Extended Bose–Hubbard model on the kagome lattice at fixed chemical potential: moment bootstrap

Each site of the infinite kagome lattice (corner-sharing triangles) holds any number of bosons, n = b†b. A site has 4 neighbours.
H = −Σ_⟨ij⟩ (b_i†b_j + h.c.) + 0.2 Σ_⟨ij⟩ n_i n_j + (3/2) Σ n_i(n_i − 1) − Σ n_i.
Bound e, the lowest energy per site over all particle numbers.

Bounds and proved ranges are rounded outwards (lower ends down, upper ends up). Gaps come from the rounded bounds.

For a first lower bound, dropping (b_i − b_j)†(b_i − b_j) ≥ 0 and n_i n_j ≥ 0 from every bond leaves (3/2)n(n − 1) − 5n on each site. For n = 0, 1, 2, … this convex function starts 0, −5, −7, −6, −2, so e ≥ −7.

Trial states give the upper bounds −3.851 from a mean-field product with ⟨n⟩ = 1.49 and |⟨b⟩| = 1.18; −3.905 from a product of clusters of 3 sites.

The bootstrap works with the moments of a large periodic lattice's ground state, which stays a ground state when averaged over the space group, complex conjugation and the global phase. Let 1 be a neighbour of site 0, and average over the choices. Then
e = −⟨n⟩ + (3/2)⟨b†²b²⟩ − 4⟨b₀†b₁⟩ + 0.4⟨n₀n₁⟩.
Minimizing this under constraints that the ground state obeys gives a lower bound. For any operators O, the matrix ⟨O†O′⟩ is positive (positivity), and ⟨[H, O]⟩ = 0 (stationarity). As no O can lower the energy, the matrix G(O, O′) = ½⟨O†[H, O′] + O′†[H, O]⟩ is positive too (stability). For example,
G(b, b) = ⟨n⟩ − 3⟨b†²b²⟩ + 4⟨b₀†b₁⟩ − 0.8⟨n₀n₁⟩
G(b†, b†) = −1 + 5.8⟨n⟩ + 3⟨b†²b²⟩ − 4⟨b₀†b₁⟩ + 0.8⟨n₀n₁⟩
G(n, n) = 4⟨b₀†b₁⟩
G(b², b²) = −⟨b†²b²⟩ − 6⟨b†³b³⟩ + 8⟨b₀†²b₀b₁⟩ − 1.6⟨b₀†²b₁†b₀²b₁⟩
G(b†b², b†b²) = −2⟨b†²b²⟩ − 8⟨b†³b³⟩ − 3⟨b†⁴b⁴⟩ + 8⟨b₀†²b₀b₁⟩ − 0.8⟨b₀†²b₁†b₀²b₁⟩ + 4⟨b₀†³b₀²b₁⟩ − 0.8⟨b₀†³b₁†b₀³b₁⟩
G(b†², b†²) = 2 + 43.2⟨n⟩ + 37⟨b†²b²⟩ + 6⟨b†³b³⟩ − 16⟨b₀†b₁⟩ + 6.4⟨n₀n₁⟩ − 8⟨b₀†²b₀b₁⟩ + 1.6⟨b₀†²b₁†b₀²b₁⟩
G(b, b†b²) = −2⟨b†²b²⟩ − 3⟨b†³b³⟩ + 4⟨b₀†²b₀b₁⟩ − 0.8⟨b₀†²b₁†b₀²b₁⟩

The first rung is positivity for the operators 1, b₀², b₀³, and b, b† and n on site 0 and its 4 neighbours. Later rungs add stationarity and stability, which grow with the moments in use, and these groups of operators with their adjoints (not counting any that the first rung has):
hops (8 operators): b_i†b_j, n_j on bonds at site 0
far (44 operators): b within three steps
two-step (28 operators): b_i†b_k for two-step paths that contain site 0, other than the hops
cubics (42 operators): b_i, n_i b_i, n_i b_j, b_i†b_j² on the hops' bonds
pairs (17 operators): b_i², b_i b_j there
quartics (25 operators): b_i†²b_i², b_i†²b_i b_j, n_i n_j there
integers: ⟨O†(n₀ − m)(n₀ − m − 1)O′⟩ is positive, for m = 0…3 and O of degree 2 or less
Each dual certificate is checked in interval arithmetic. Its residual is controlled by a priori bounds ⟨b†ᵏbᵏ⟩ ≤ 2.7, 4.5, 7.5, 15, … for k = 1, 2, …, which follow from G(bᵏ, bᵏ) ≥ 0.

Each row keeps the earlier constraints. Where there was a choice, the first column shows the gap that each candidate would leave, and the best was taken. Gaps to −3.905 are relative to the size of the best trial state's hopping energy, which is 5.65.
gap if added | added | moments | largest matrix | e ≥ | gap | seconds (other candidates excluded)
– | first rung | 9 | 6 | −5.560 | 29% | 0.02
– | stationarity and stability | 26 | 6 | −5.560 | 29% | 0.05
hops 6.9%, far 29%, two-step 9.9%, cubics 9.4%, pairs 29%, quartics 27%, integers 26% | hops | 73 | 14 | −4.294 | 6.9% | 0.1
far 6.9%, two-step 4.8%, cubics 5.3%, pairs 5.7%, quartics 5.1%, integers 6.9% | two-step | 160 | 42 | −4.175 | 4.8% | 0.2
far 4.7%, cubics 4.0%, pairs 3.8%, quartics 3.4%, integers 4.8% | quartics | 331 | 67 | −4.095 | 3.4% | 0.6
far 3.3%, cubics 3.1%, pairs 3.3%, integers 3.4% | cubics | 608 | 67 | −4.078 | 3.1% | 2
far 2.5%, pairs 3.1%, integers 3.1% | far | 1353 | 67 | −4.046 | 2.5% | 8
pairs 2.5%, integers 2.5% | pairs | 1355 | 67 | −4.046 | 2.5% | 9
– | integers | 1365 | 67 | −4.046 | 2.5% | 12
The last rung has 91 stationarity equations. Its gap is 3.8% without stability, 3.2% without cubics, 3.1% without two-step, 3.1% without far, 3.0% without quartics, 2.9% without hops and still 2.5% without any one of stationarity, integers or pairs.

Some optimal moments of the first and last rungs follow. They are uncertified, and quantities at an optimum use their unrounded values. Extremizing a moment on the last rung, with the energy held below the best trial state's, proves a range for it. A dash marks a first-rung moment that isn't in e, or a range that wasn't calculated.
moment | first rung | last rung | proved range
⟨n⟩ | 1.71 | 1.52 | 1.42 to 1.59
⟨b†²b²⟩ | 1.22 | 1.57 | 1.33 to 1.73
⟨b₀†b₁⟩ | 1.71 | 1.44 | 1.31 to 1.49
⟨n₀n₁⟩ | 2.926 | 2.171 | –
⟨b†³b³⟩ | – | 1.075 | –
At the last optimum, G(b, b†b²)² ≤ G(b, b) G(b†b², b†b²) reads 0.964² ≤ 0.822 × 3.98. The density is strictly between 1 and 2, which excludes a Mott insulator of integer filling. In all, −4.046 ≤ e ≤ −3.905. Fitted to the last rung's moments, the operator A ≈ b₀ + 0.3n₀b₀ − 0.36 Σ_j b_j + 0.018n₀ Σ_j b_j − 0.011 Σ_j n_j b_j has ⟨A†A⟩ = 0.00089 before rounding, against 1.5 for its first term alone, so its square is a nearly tight constraint.

With stationarity, stability, hops, two-step and quartics added, at other chemical potentials:
coefficient of Σ n | e ≥ | trial state's e | ⟨n⟩
1/2 | −2.12 | −1.96 | 0.84 to 1.22
−1/4 | −3.03 | −2.85 | 1.06 to 1.43
−7/4 | −5.32 | −5.10 | 1.48 to 1.85
−5/2 | −6.70 | −6.46 | 1.69 to 2.05